Cutting [30]annulene into fragments: lower bounds in the Hubbard model

The molecule is C₃₀H₃₀, with the SMILES C1=CC=CC=CC=CC=CC=CC=CC=CC=CC=CC=CC=CC=CC=CC=C1. Its 30 carbons, numbered in that order, have one π orbital each, and the 30 bonds are 1–2–…–30 and 1–30. The Hamiltonian is H = −t Σ hᵢⱼ + U Σ nᵢ↑nᵢ↓, where hᵢⱼ = Σσ (c†ᵢσ cⱼσ + h.c.) hops along a bond. Here t = 1 and U = 8, so energies are in units of t.

We bound E₀, the lowest energy of this finite lattice model with 30 π electrons, using interacting pieces of at most four atoms.

Bounds are rounded outwards (lower ones down, upper ones up). Gaps and percentages come from the printed numbers.

From above, the best determinant found, which breaks spin symmetry with |n↑ − n↓| up to 0.94, gives −7.382 and a matrix-product state of bond dimension 300 gives E₀ ≤ −9.838, with a hopping energy of −18.6. For a lower bound, put xᵢ = nᵢ − 1 and qᵢ = xᵢ²/2. Since Σxᵢ = 0, the on-site terms equal 8Σqᵢ. If H is cut into pieces, E₀ is at least the sum of their lowest eigenvalues, each taken over all electron numbers N and spins S (Anderson's bound).

Start with the bonds. Each term is shared equally among those of the 30 pieces that contain it. Like pieces share a row.

piece | how many | N, S | energy ≥
−h₁₂ + 4(q₁ + q₂) | 30 | 2, 0 | −0.8285

So E₀ ≥ −30×0.8285 = −24.8550.

The next table tunes the shares, then adds a free-electron piece that spans the whole graph (its minimum is −Σ|one-electron levels|), and then lets overlapping pieces trade terms Sᵢ·Sⱼ, xᵢxⱼ and longer hops that cancel in the sum.

pieces | how many | atoms in each | equal | tuned | free piece | trades | gap/hopping energy | seconds
bonds | 30 | 2 | −24.86 | −24.86 | −24.48 | −24.48 | 79% | 0.3
stars (an atom and its neighbours) | 30 | 3 | −14.97 | −12.43 | −12.43 | −12.43 | 14% | 0.6
connected sets of four | 30 | 4 | −14.32 | −11.29 | −11.29 | −11.29 | 7.8% | 1.0

For the connected sets of four, the three steps remove 68%, 0% and 0% of the equal shares' gap.

Here is a whole certificate on the connected sets of four, with the shares from the column “tuned” rounded. Copies are images under the symmetries of H. A piece's slack is its mean in the symmetry-averaged trial state less its bound.

piece | copies | N, S | energy ≥ | slack
−0.25(h₁₂ + h₃₄) − 0.5h₂₃ + 0.2(q₁ + q₄) + 3.8(q₂ + q₃) | 30 | 4, 0 | −0.377 | 0.049

So E₀ ≥ −30×0.377 = −11.310. The best entry in the table of all the cuts gives −11.29 ≤ E₀ ≤ −9.838.